Testing the correlations of five spins 1/2

Let Cᵢⱼ = 4⟨Sᵢ·Sⱼ⟩, with ħ = 1. Does any state have these values?
  (a) C₁₂ = 0.4, C₁₃ = −2, C₁₄ = −0.9, C₁₅ = 0.2, C₂₃ = −1.2, C₂₄ = −0.6, C₂₅ = 0.3, C₃₄ = 0.3, C₃₅ = −0.7, C₄₅ = −1.9
  (b) C₁₂ = 0.3, C₁₃ = −0.4, C₁₄ = −1.3, C₁₅ = −0.3, C₂₃ = −0.4, C₂₄ = −0.2, C₂₅ = −2.4, C₃₄ = −0.3, C₃₅ = 0.3, C₄₅ = −0.5
  (c) C₁₂ = 0, C₁₃ = 0, C₁₄ = 0, C₁₅ = −3, C₂₃ = 0.6, C₂₄ = −0.6, C₂₅ = 0, C₃₄ = −1.8, C₃₅ = 0, C₄₅ = 0

(a) Each lies in a pair's range, [−3, 1]. The total spin S of a group fixes Σ Sᵢ·Sⱼ over its pairs at [S(S+1) − Σ s(s+1)]/2, and two groups with largest spins a ≥ b have a scalar product of at least −b(a + 1). So sums of C have floors, which the tables test on each group of sites.

For three sites, the sum over all pairs is at least 4·(3/4 − 3·(3/4))/2, at S = 1/2. The sum from each site in turn to the rest, such as C₁₂ + C₁₃, is at least 4·(−1/2)·2.
sites | all pairs ≥ −3 | each site with the rest ≥ −4
1 2 3 | −2.8 | −1.6, −0.8, −3.2
1 2 4 | −1.1 | −0.5, −0.2, −1.5
1 2 5 | 0.9 | 0.6, 0.7, 0.5
1 3 4 | −2.6 | −2.9, −1.7, −0.6
1 3 5 | −2.5 | −1.8, −2.7, −0.5
1 4 5 | −2.6 | −0.7, −2.8, −1.7
2 3 4 | −1.5 | −1.8, −0.9, −0.3
2 3 5 | −1.6 | −0.9, −1.9, −0.4
2 4 5 | −2.2 | −0.3, −2.5, −1.6
3 4 5 | −2.3 | −0.4, −1.6, −2.6

For four sites, the sum over all pairs is at least 4·(0 − 4·(3/4))/2, at S = 0. The sum from each site in turn to the rest, such as C₁₂ + C₁₃ + C₁₄, is at least 4·(−1/2)·(5/2). The three ways of splitting them into two pairs give sums such as C₁₃ + C₁₄ + C₂₃ + C₂₄, of at least 4·(−1)·2.
sites | all pairs ≥ −6 | each site with the rest ≥ −5 | two against two ≥ −8
1 2 3 4 | −4 | −2.5, −1.4, −2.9, −1.2 | −4.7, −1.4, −1.9
1 2 3 5 | −3 | −1.4, −0.5, −3.9, −0.2 | −2.7, −1.3, −2
1 2 4 5 | −2.5 | −0.3, 0.1, −3.4, −1.4 | −1, −1.9, −2.1
1 3 4 5 | −5 | −2.7, −2.4, −2.5, −2.4 | −1.1, −3.4, −5.5
2 3 4 5 | −3.8 | −1.5, −1.6, −2.2, −2.3 | −0.7, −2.5, −4.4

For five sites, the sum over all pairs is at least 4·(3/4 − 5·(3/4))/2, at S = 1/2. The sum from each site in turn to the rest, such as C₁₂ + C₁₃ + C₁₄ + C₁₅, is at least 4·(−1/2)·3.
sites | all pairs ≥ −6 | each site with the rest ≥ −6
1 2 3 4 5 | −6.1 | −2.3, −1.1, −3.6, −3.1, −2.1

So no state has them: C₁₂ + C₁₃ + C₁₄ + C₁₅ + C₂₃ + C₂₄ + C₂₅ + C₃₄ + C₃₅ + C₄₅ = 0.4 − 2 − 0.9 + 0.2 − 1.2 − 0.6 + 0.3 + 0.3 − 0.7 − 1.9 = −6.1 is 1.7% beyond its floor.

(b) Each lies in a pair's range, [−3, 1].

sites | all pairs ≥ −3 | each site with the rest ≥ −4
1 2 3 | −0.5 | −0.1, −0.1, −0.8
1 2 4 | −1.2 | −1, 0.1, −1.5
1 2 5 | −2.4 | 0, −2.1, −2.7
1 3 4 | −2 | −1.7, −0.7, −1.6
1 3 5 | −0.4 | −0.7, −0.1, 0
1 4 5 | −2.1 | −1.6, −1.8, −0.8
2 3 4 | −0.9 | −0.6, −0.7, −0.5
2 3 5 | −2.5 | −2.8, −0.1, −2.1
2 4 5 | −3.1 | −2.6, −0.7, −2.9
3 4 5 | −0.5 | 0, −0.8, −0.2

So no state has them: C₂₄ + C₂₅ + C₄₅ = −0.2 − 2.4 − 0.5 = −3.1 is 3.3% beyond its floor.

(c) Each lies in a pair's range, [−3, 1].

sites | all pairs ≥ −3 | each site with the rest ≥ −4
1 2 3 | 0.6 | 0, 0.6, 0.6
1 2 4 | −0.6 | 0, −0.6, −0.6
1 2 5 | −3 | −3, 0, −3
1 3 4 | −1.8 | 0, −1.8, −1.8
1 3 5 | −3 | −3, 0, −3
1 4 5 | −3 | −3, 0, −3
2 3 4 | −1.8 | 0, −1.2, −2.4
2 3 5 | 0.6 | 0.6, 0.6, 0
2 4 5 | −0.6 | −0.6, −0.6, 0
3 4 5 | −1.8 | −1.8, −1.8, 0

For four sites, the sum over all pairs is at least 4·(0 − 4·(3/4))/2, at S = 0. The sum from each site in turn to the rest, such as C₁₂ + C₁₃ + C₁₄, is at least 4·(−1/2)·(5/2). The three ways of splitting them into two pairs give sums such as C₁₃ + C₁₄ + C₂₃ + C₂₄, of at least 4·(−1)·2.
sites | all pairs ≥ −6 | each site with the rest ≥ −5 | two against two ≥ −8
1 2 3 4 | −1.8 | 0, 0, −1.2, −2.4 | 0, −1.2, −2.4
1 2 3 5 | −2.4 | −3, 0.6, 0.6, −3 | −2.4, −2.4, 0
1 2 4 5 | −3.6 | −3, −0.6, −0.6, −3 | −3.6, −3.6, 0
1 3 4 5 | −4.8 | −3, −1.8, −1.8, −3 | −4.8, −4.8, 0
2 3 4 5 | −1.8 | 0, −1.2, −2.4, 0 | −2.4, −1.2, 0

For five sites, the sum over all pairs is at least 4·(3/4 − 5·(3/4))/2, at S = 1/2. The sum from each site in turn to the rest, such as C₁₂ + C₁₃ + C₁₄ + C₁₅, is at least 4·(−1/2)·3.
sites | all pairs ≥ −6 | each site with the rest ≥ −6
1 2 3 4 5 | −4.8 | −3, 0, −1.2, −2.4, −3

All pass, which alone proves nothing. They belong to the mixture of 60% (1,5)↑₂↑₃↓₄ and 40% (1,5)(3,4)↑₂, where (i,j) is a singlet and an arrow a fully polarized spin.